Contact forces on a line: energy bounds for AAB, AAAB, AAAAB and AAAAAB with masses 2 : 3

Particles on a continuous line, at zero total momentum, have H = Σpᵢ²/2mᵢ − Σgᵢⱼ δ(xᵢ − xⱼ), with ħ = 1, masses m_A = 2 and m_B = 3, and couplings g_AA = 2 and g_AB = 1. Like particles are bosons. Bound the bottom E of the spectrum of AAB, AAAB, AAAAB and AAAAAB, and test its stability.

Bounds given as decimals are rounded outwards (lower ones down, upper ones up), and decimal values of ε down. Percentages come from the printed numbers.

Pairs. If the kinetic energy is shared out as Σaᵢⱼpᵢⱼ², with pᵢⱼ conjugate to xᵢ − xⱼ, each attractive pair contributes at least −g²/4a. With μ the reduced mass, the naive a = 1/[2μ(N − 1)], for N particles, drops the pairs' overall motion, and Hall and Post's a = (mᵢ + mⱼ)/(2μΣm) does not. Their optimized version also mixes spectators' momenta into each pᵢⱼ (particles are numbered alphabetically). Percentages are gaps to the best upper bound, relative to its size.
For AAB, the attractive pairs AA and AB get a = (1/4, 5/24) and E ≥ −4 + 2 × (−6/5) = −32/5 (57%), or a = (2/7, 25/84) and E ≥ −7/2 + 2 × (−21/25) = −259/50 (27%). With p₁₂ = (p₁ − p₂)/2 and p₁₃ = (p₁ − p₃)/2 + (1/12)p₂, the shares can be a = (0.41920, 0.23268), rounded down, and E ≥ −4.535 (11%).
For AAAB, the attractive pairs AA and AB get a = (1/6, 5/36) and E ≥ 3 × (−6) + 3 × (−9/5) = −117/5 (88%), or a = (2/9, 25/108) and E ≥ 3 × (−9/2) + 3 × (−27/25) = −837/50 (34%). With p₁₂ = (p₁ − p₂)/2 and p₁₄ = (p₁ − p₄)/2 + (1/12)(p₂ + p₃), the shares can be a = (0.29635, 0.15976), rounded down, and E ≥ −14.82 (19%).
For AAAAB, the attractive pairs AA and AB get a = (1/8, 5/48) and E ≥ 6 × (−8) + 4 × (−12/5) = −288/5 (108%), or a = (2/11, 25/132) and E ≥ 6 × (−11/2) + 4 × (−33/25) = −957/25 (38%). With p₁₂ = (p₁ − p₂)/2 and p₁₅ = (p₁ − p₅)/2 + (1/14)(p₂ + p₃ + p₄), the shares can be a = (0.2271, 0.1244), rounded down, and E ≥ −34.46 (24%).
For AAAAAB, the attractive pairs AA and AB get a = (1/10, 1/12) and E ≥ 10 × (−10) + 5 × (−3) = −115 (121%), or a = (2/13, 25/156) and E ≥ 10 × (−13/2) + 5 × (−39/25) = −364/5 (40%). With p₁₂ = (p₁ − p₂)/2 and p₁₆ = (p₁ − p₆)/2 + (1/14)(p₂ + p₃ + p₄ + p₅), the shares can be a = (0.18525, 0.10034), rounded down, and E ≥ −66.44 (28%).

Orderings. Cut space into the orderings of the particles, and split each contact's g into shares y and y′ for the two orderings that meet there. In one ordering, give the particles numbers u that step up by y from left to right. Completing the squares |∂ᵢΨ + 2mᵢuᵢΨ|², with Σmu shifted to 0, absorbs those shares and leaves the energy ε = −2[Σmu² − (Σmu)²/Σm], so E ≥ min ε. One choice is y = g/2. Another is Barta's, 2mᵢuᵢ = −∂ᵢ ln ψ for ψ = exp(−Σκᵢⱼ|xᵢ − xⱼ|) with κ = μg, and then ε is ψ's local energy. Mirror images are counted together.
For AAB, κ = 2 (AA) and 6/5 (AB).
ordering | ε for y = g/2 | 2mu from ψ | its ε
AAB | −38/7 | −16/5, 4/5, 12/5 | −92/25
ABA | −2 | −16/5, 0, 16/5 | −128/25
Halving is limited by AAB, where u = (0, 1, 3/2) and E ≥ −2[35/4 − (13/2)²/7] = −38/7 (33%). Barta's choice is limited by ABA, and gives E ≥ −128/25 (25%).
For AAAB, κ = 2 (AA) and 6/5 (AB).
ordering | ε for y = g/2 | 2mu from ψ | its ε
AAAB | −17 | −26/5, −6/5, 14/5, 18/5 | −281/25
AABA | −9 | −26/5, −6/5, 6/5, 26/5 | −353/25
Halving is limited by AAAB, where u = (0, 1, 2, 5/2) and E ≥ −2[115/4 − (27/2)²/9] = −17 (36%). Barta's choice is limited by AABA, and gives E ≥ −353/25 (13%).
For AAAAB, κ = 2 (AA) and 6/5 (AB).
ordering | ε for y = g/2 | 2mu from ψ | its ε
AAAAB | −412/11 | −36/5, −16/5, 4/5, 24/5, 24/5 | −632/25
AAABA | −268/11 | −36/5, −16/5, 4/5, 12/5, 36/5 | −148/5
AABAA | −20 | −36/5, −16/5, 0, 16/5, 36/5 | −776/25
Halving is limited by AAAAB, where u = (0, 1, 2, 3, 7/2) and E ≥ −2[259/4 − (45/2)²/11] = −412/11 (35%). Barta's choice is limited by AABAA, and gives E ≥ −776/25 (12%).
For AAAAAB, κ = 2 (AA) and 6/5 (AB).
ordering | ε for y = g/2 | 2mu from ψ | its ε
AAAAAB | −895/13 | −46/5, −26/5, −6/5, 14/5, 34/5, 6 | −239/5
AAAABA | −655/13 | −46/5, −26/5, −6/5, 14/5, 18/5, 46/5 | −1339/25
AAABAA | −535/13 | −46/5, −26/5, −6/5, 6/5, 26/5, 46/5 | −1411/25
Halving is limited by AAAAAB, where u = (0, 1, 2, 3, 4, 9/2) and E ≥ −2[483/4 − (67/2)²/13] = −895/13 (33%). Barta's choice is limited by AAABAA, and gives E ≥ −1411/25 (8.7%).

Best shares. Maximizing min ε, with y + y′ ≥ g at each contact, is a convex problem, whose solution is rounded here. The last column compares its multipliers with the orderings' probabilities in the best one-term trial state shown below, each rounded so that they add up to 1. For AAB:
ordering | y | ε | probability
AAB | 1, 0.284 | −4.108 | 0.681 / 0.711
ABA | 0.716, 0.716 | −4.102 | 0.319 / 0.289
So E ≥ −4.108, and with six decimals in y, E ≥ −4.106 (0.42%, 0.05 s).
For AAAB:
ordering | y | ε | probability
AAAB | 1, 1, 0.062 | −12.52 | 0.525 / 0.560
AABA | 1, 0.5, 0.938 | −12.52 | 0.475 / 0.440
So E ≥ −12.52, and with six decimals in y, E ≥ −12.514 (0.33%, 0.01 s).
For AAAAB:
ordering | y | ε | probability
AAAAB | 1, 1, 1, −0.16 | −27.84 | 0.431 / 0.463
AAABA | 1, 1, 0.28, 1.16 | −27.82 | 0.383 / 0.359
AABAA | 1, 0.72, 0.72, 1 | −27.82 | 0.186 / 0.178
So E ≥ −27.84, and with six decimals in y, E ≥ −27.826 (0.25%, 0.03 s).
For AAAAAB:
ordering | y | ε | probability
AAAAAB | 1, 1, 1, 1, −0.385 | −52.04 | 0.368 / 0.448
AAAABA | 1, 1, 1, 0.058, 1.385 | −52.06 | 0.322 / 0.292
AAABAA | 1, 1, 0.5, 0.942, 1 | −52.03 | 0.310 / 0.260
So E ≥ −52.06, and with six decimals in y, E ≥ −52.040 (0.19%, 0.02 s).

Upper bounds. The state exp(−Σ c × gap between neighbours) is continuous if each rate c depends only on the two groups that the gap separates, and an ordering then has weight Π1/c, as does its mirror image.
For AAB, ψ has c = 16/5 (A|AB) and 12/5 (B|AA), and the weighted mean of its ε gives E ≤ −224/55. Rates (3.2, 2.6) give −4.084, and a sum of six such terms gives −4.089 (0.1 s).
For AAAB, ψ has c = 26/5 (A|AAB), 18/5 (B|AAA) and 32/5 (AA|AB), and the weighted mean of its ε gives E ≤ −683/55. Rates (5.1, 4, 6.5) give −12.461, and a sum of six such terms gives −12.473 (1.2 s).
For AAAAB, ψ has c = 36/5 (A|AAAB), 24/5 (B|AAAA), 52/5 (AA|AAB) and 48/5 (AB|AAA), and the weighted mean of its ε gives E ≤ −304/11. Rates (7.1, 5.5, 10, 9.9) give −27.657, and a sum of six such terms gives −27.757 (2.0 s).
For AAAAAB, ψ has c = 46/5 (A|AAAAB), 6 (B|AAAAA), 72/5 (AA|AAAB), 64/5 (AB|AAAA) and 78/5 (AAA|AAB), and the weighted mean of its ε gives E ≤ −569/11. A sum of six such terms gives −51.940 (3.3 s).

Result. The same method bounds the fragments, whose energies are the break-up thresholds. For AAB, −4.106 ≤ E ≤ −4.089. The thresholds obey E(AA) ≥ −2 and E(AB) ≥ −3/5, so AAB is stable by at least 2.0. For AAAB, −12.514 ≤ E ≤ −12.473. The thresholds obey E(AAA) ≥ −8.000, E(AAB) ≥ −4.106 and E(AB) + E(AA) ≥ −2.600, so AAAB is stable by at least 4.4. For AAAAB, −27.826 ≤ E ≤ −27.757. The thresholds obey E(AAAA) ≥ −20.000, E(AAAB) ≥ −12.514, E(AAA) + E(AB) ≥ −8.600 and E(AAB) + E(AA) ≥ −6.106, so AAAAB is stable by at least 7.7. For AAAAAB, −52.040 ≤ E ≤ −51.940. The thresholds obey E(AAAAA) ≥ −40.000, E(AAAAB) ≥ −27.826, E(AAAA) + E(AB) ≥ −20.600 and E(AAAB) + E(AA) ≥ −14.514, and the rest are no lower than the last, so AAAAAB is stable by at least 11.